Band minimum with Rashba spin–orbit coupling, in a centred rectangular lattice with plane group cm

A spin-½ particle in the infinite plane has H = p² + 0.5 p₁σy − 0.5 p₂σx + V, where p₁ and p₂ are the components of −i∇ along ∇x and across it (on the side of ∇y), and

V = −0.8 C₁ + 0.4 C₂
C₁ = cos x sin y
C₂ = sin 2y

The coordinates are the phases bᵢ·r of the conventional cell's reciprocal basis, so ∇² = ∂x² + 0.75∂y², with energies in units of ħ²b₁²/2m. Reciprocal vectors G = (h, j) have integer entries with h + j even, and |G|² = h² + 0.75j². Bound its least energy E₁ over all Bloch vectors.

Bounds are rounded outwards (lower ones down, upper ones up), and squared distances are rounded up. Percentages come from the printed numbers.

Term by term V ≥ −(0.8×1 + 0.4×1) = −1.2, and subdividing the cell proves V ≥ v = −1.04. First bound E₀, the least energy of p² + V, whose eigenfunction is positive and so fully symmetric.

function | t = p² | mean square
f₁ = 1 | 0 | 1
f₂ = cos x cos y | 1.75 | 1/4
f₃ = cos x sin y | 1.75 | 1/4
f₄ = cos 2y | 3 | 1/2
f₅ = sin 2y | 3 | 1/2
f₆ = cos 2x | 4 | 1/2
f₇ = cos 2x cos 2y | 7 | 1/4
f₈ = cos x cos 3y | 7.75 | 1/4

C₁f₁ = f₃
C₂f₁ = f₅
Vf₁ = −0.8 f₃ + 0.4 f₅
C₁f₃ = (1/4) f₁ − (1/4) f₄ + (1/4) f₆ − (1/4) f₇
C₂f₃ = (1/2) f₂ − (1/2) f₈
Vf₃ = −0.2 f₁ + 0.2 f₂ + 0.2 f₄ − 0.2 f₆ + 0.2 f₇ − 0.2 f₈

Orthogonal to f₁ and f₃, p² + V ≥ t + v ≥ 1.75 − 1.04 = 0.71. So E = −0.13 is a lower bound if the Schur complement of p² + V − E on f₁ and f₃ is nonnegative. Each other function lowers that by at most the product of its couplings over t + v − E, which leaves [[a, b], [b, c]], with
a = 0.13 − 0.08/2.09 ≥ 0.0917
c = 0.47 − 0.01/0.84 − 0.02/2.09 − 0.02/3.09 − 0.01/6.09 − 0.01/6.84 ≥ 0.4389
b = −0.2
As a > 0 and ac ≥ b², E₀ ≥ −0.13. From above, f₁ + u f₃ has energy (−0.4 u + 0.4375 u²)/(1 + 0.25 u²), and u = 0.44 gives E₀ ≤ −0.087. More functions give −0.11715 ≤ E₀ ≤ −0.11714.

Without V the least energy is min [p² − 0.5 |p|] = −0.0625, so E₁ ≥ −1.1025. Multiplying the minimizing spinor plane wave by that eigenfunction gives E₁ ≤ E₀ − 0.0625 ≤ −0.1796. Completing squares, H = (p₁ + 0.25σy)² + (p₂ − 0.25σx)² − 0.125 + V. A gauge field, even a matrix one, can't bring the kinetic energy below that of the spinor's modulus, so this diamagnetic inequality gives E₁ ≥ E₀ − 0.125 ≥ −0.2422. Or give a share s of p² to the spin terms and the rest to V, and add the two parts' least energies. These rows include the best of s = 0.1, 0.2, …, 0.9:

s | spin part ≥ | lattice part ≥ | E₁ ≥
0.2 | −0.3125 | −0.1457 | −0.4582
0.4 | −0.1563 | −0.1915 | −0.3478
0.6 | −0.1042 | −0.2747 | −0.3789

V's symmetries, with the spin turned to match, and time reversal leave 1/4 of the zone, a quadrilateral with corners Γ = (0, 0), (0, 1), (7/8, 0) and (1/8, 1). Keep 82 spinor waves, and use H ≥ p² − 0.5 |p| − 1.04 on the rest, with |p| ≥ |G| − max |k|, in a Schur complement at energy 0.8, to get a lower matrix. Cut the domain into cells, and let μ be the lower matrix's least eigenvalue at k, which is at most the lowest band there. For any point c, μ − |k − c|² is concave in k, so its least value at the corners bounds the whole cell. With rounded entries, eight triangles give E₁ ≥ −0.2111:

corners | μ there | c | squared distance to c | least difference
Γ, (0, 1/2), (1/16, 1/2) | −0.1339, −0.1619, −0.1604 | (0.02, 0.29) | 0.0635, 0.0335, 0.0349 | −0.1974
Γ, (7/16, 0), (1/4, 1/4) | −0.1339, −0.1612, −0.1814 | (0.25, 0.09) | 0.0686, 0.0413, 0.0192 | −0.2025
Γ, (1/2, 1/2), (1/16, 1/2) | −0.1339, −0.0478, −0.1604 | (0.15, 0.27) | 0.0772, 0.1622, 0.0474 | −0.2111
(0, 1/2), (0, 1), (1/16, 1/2) | −0.1619, 0.0762, −0.1604 | (0.02, 0.5) | 0.0004, 0.1879, 0.0019 | −0.1623
(1/16, 1/2), (0, 1), (1/8, 1) | −0.1604, 0.0762, 0.0398 | (1/16, 1/2) | 0, 0.1915, 0.1915 | −0.1604
(1/16, 1/2), (1/2, 1/2), (1/8, 1) | −0.1604, −0.0478, 0.0398 | (0.15, 0.5) | 0.0077, 0.1225, 0.1882 | −0.1703
(1/4, 1/4), (7/16, 0), (1/2, 1/2) | −0.1814, −0.1612, −0.0478 | (0.32, 0.16) | 0.0110, 0.0331, 0.1191 | −0.1943
(7/16, 0), (7/8, 0), (1/2, 1/2) | −0.1612, 0.0398, −0.0478 | (0.45, 0.1) | 0.0077, 0.1882, 0.1225 | −0.1703

Ritz's value at about (0.255, 0.002), found by the bisection below, gives E₁ ≤ −0.188248. The slack is the distance to the best upper bound, as a share of E₀ − E₁ ≈ 0.0711. Now bisect the worst cell repeatedly, each half keeping its parent's bound if that is better. Here the corner values and distances aren't rounded.

method | E₁ ≥ | slack | time
diamagnetic | −0.2422 | 76% | –
sharing, s = 0.4 | −0.3478 | 224% | –
two triangles | −0.3341 | 205% | 12 ms
eight triangles | −0.2099 | 30% | 67 ms
30 triangles | −0.1904 | 3.0% | 0.3 s
120 triangles | −0.188252 | 0.0056% | 0.9 s

So −0.188252 ≤ E₁ ≤ −0.188248. At Γ the band is at least −0.1339, so the minimum isn't there. The spin terms gain between 1.13 and 1.14 times what they do without V. At other couplings:

spin–orbit terms times | E₀ − E₁ | without V | a near-best k
0.5 | [0.0175, 0.0176] | 0.0156 | (0.13, 0.002)
1 | [0.0710, 0.0712] | 0.0625 | (0.25, 0.002)
1.5 | [0.1642, 0.1643] | 0.1406 | (0.40, 6×10⁻⁵)